Ground-state bootstrap of a Kerr oscillator with three-photon driving

A bosonic mode a has, with no cut-off on the number of quanta,
  H = a†²a² − 6a†a + 0.25(a†³ + a³).
Bound its lowest eigenvalue E₀ on both sides.

Bounds, including derived ones, are rounded outwards (lower ones down, upper ones up). Widths, growth factors and percentages come from the printed numbers.

H conserves a†a modulo 3. Means are taken in a ground state, averaged over all phase rotations that fix H and complex conjugation, so they are real. The equation of motion is
  [a, H] = 2a†a² + 0.75a†² − 6a
For y(m, n) = ⟨a†ᵐaⁿ⟩, stationarity is the recursion
  2(m − n) y(m + 1, n + 1) − 0.75n y(m + 2, n − 1) + 0.75m y(m − 1, n + 2) + (m − n)(m + n − 7) y(m, n) − 0.75n(n − 1) y(m + 1, n − 2) + 0.75m(m − 1) y(m − 2, n + 1) − 0.25n(n − 2)(n − 1) y(m, n − 3) + 0.25m(m − 2)(m − 1) y(m − 3, n) = 0
Some of its first cases, as ⟨[O, H]⟩ = 0, are
  O = a³: 6⟨a†a⁴⟩ + 2.25⟨a†²a²⟩ − 12⟨a³⟩ + 4.5⟨a†a⟩ + 1.5 = 0
  O = a†a⁴: 6⟨a†²a⁵⟩ − 0.75⟨a⁶⟩ + 3⟨a†³a³⟩ − 6⟨a†a⁴⟩ + 9⟨a†²a²⟩ + 6⟨a†a⟩ = 0
No operator lowers the ground energy, so ⟨O†[H, O]⟩ ≥ 0:
  O = a: −2⟨a†²a²⟩ − 0.75⟨a³⟩ + 6⟨a†a⟩ ≥ 0
  O = a†: 2⟨a†²a²⟩ + 0.75⟨a³⟩ − 2⟨a†a⟩ − 6 ≥ 0
  O = a†a: −2.25⟨a³⟩ ≥ 0
  O = a²: −4⟨a†³a³⟩ − 1.5⟨a†a⁴⟩ + 10⟨a†²a²⟩ − 1.5⟨a³⟩ ≥ 0
  O = a†²: 4⟨a†³a³⟩ + 1.5⟨a†a⁴⟩ + 14⟨a†²a²⟩ + 4.5⟨a³⟩ − 16⟨a†a⟩ − 20 ≥ 0

For a short certificate, H equals −16.3 + Σ v†Gv, where the positive pivots of G's Gaussian elimination show that it is a sum of squares:
  v = (a†a, 1), G = [0.845, −3.63; −3.63, 15.885], pivots ≈ 0.85, 0.29
    v†Gv = 0.845a†²a² − 6.415a†a + 15.885
  v = (a², a†), G = [0.155, 0.25; 0.25, 0.415], pivots ≈ 0.16, 0.012
    v†Gv = 0.155a†²a² + 0.25(a†³ + a³) + 0.415a†a + 0.415
So E₀ ≥ −16.3. With squares only, the optimum has ⟨(a†a − 4)(a†a − 5)⟩ = −0.20, which no whole number of quanta allows. Imposing (a†a − 3)(a†a − 4) ≥ 0, (a†a − 4)(a†a − 5) ≥ 0 and (a†a − 5)(a†a − 6) ≥ 0, chosen near the mean number of quanta that diagonalization gives, closes 2.8% of its distance from the best upper bound found below.

By themselves, squares O†O with O above degree 2 add nothing, since their leading terms can't cancel. They count in the rows that impose both ⟨O†O⟩ ≥ 0 and ⟨O†[H, O]⟩ ≥ 0, which do not use the products. The table has the least and greatest ⟨H⟩ that the constraints allow, for all O up to a degree, from exactly checked semidefinite duals. The width between them is relative to 1.21, the best upper bound's gain over the best coherent state, whose energy is about −12.069.

constraints | free moments | lower | upper | width | seconds
squares only | 3 | −15.947 | none | — | 0.02
squares and such products | 3 | −15.873 | none | — | 0.03
both, degree 2 | 4 | −15.947 | −4.67 | 9.3 | 0.04
both, degree 3 | 6 | −13.69 | −8.78 | 4.1 | 0.06
both, degree 4 | 8 | −13.46 | −11.74 | 1.4 | 0.09
both, degree 5 | 9 | −13.321 | −13.03 | 0.24 | 0.1
both, degree 6 | 11 | −13.299 | −13.16 | 0.11 | 0.1
both, degree 7 | 13 | −13.28081564 | −13.28081563 | 8.3×10⁻⁹ | 0.3

A trial state with 70 oscillator states gives E₀ ≤ −13.28081563. With constraints left out at degree 6, each bound's distance from the opposite end of the best interval, [−13.28081564, −13.28081563], grows by the factor in brackets:

restriction | lower | upper
O above degree 2 only annihilates | −14.47 (×65) | −4.67 (×71)
O above degree 2 has at most one creation operator | −14.17 (×49) | −10.13 (×26)
⟨O†[H, O]⟩ ≥ 0 only to degree 5, stationarity kept | −13.307 (×1.4) | −13.12 (×1.3)
⟨O†O⟩ only to degree 5 | −13.300 (×1.1) | −13.12 (×1.3)

With ⟨H⟩ at most the trial state's energy, the constraints bound other means, beside uncertified values.

mean of | certified at degree 6 | an optimum with squares only
a†a | [3.67, 4.18] | 4.28
a†²a² | [11.1, 14.3] | 14.07

The best coherent state, rounded to a = 1 + 1.7i, gives E₀ ≤ −12.042. On the Fock states |1⟩, |4⟩, |7⟩, |10⟩,
  H = [−6, 0.5√6, 0, 0; 0.5√6, −12, 0.25√210, 0; 0, 0.25√210, 0, 3√5; 0, 0, 3√5, 30],
and the vector (−0.17, 1, −0.3, 0.05) gives E₀ ≤ −13.2778. The ratio ⟨a†²a²⟩/⟨a†a⟩² is in [0.63, 1.07], which doesn't decide between bunching and antibunching.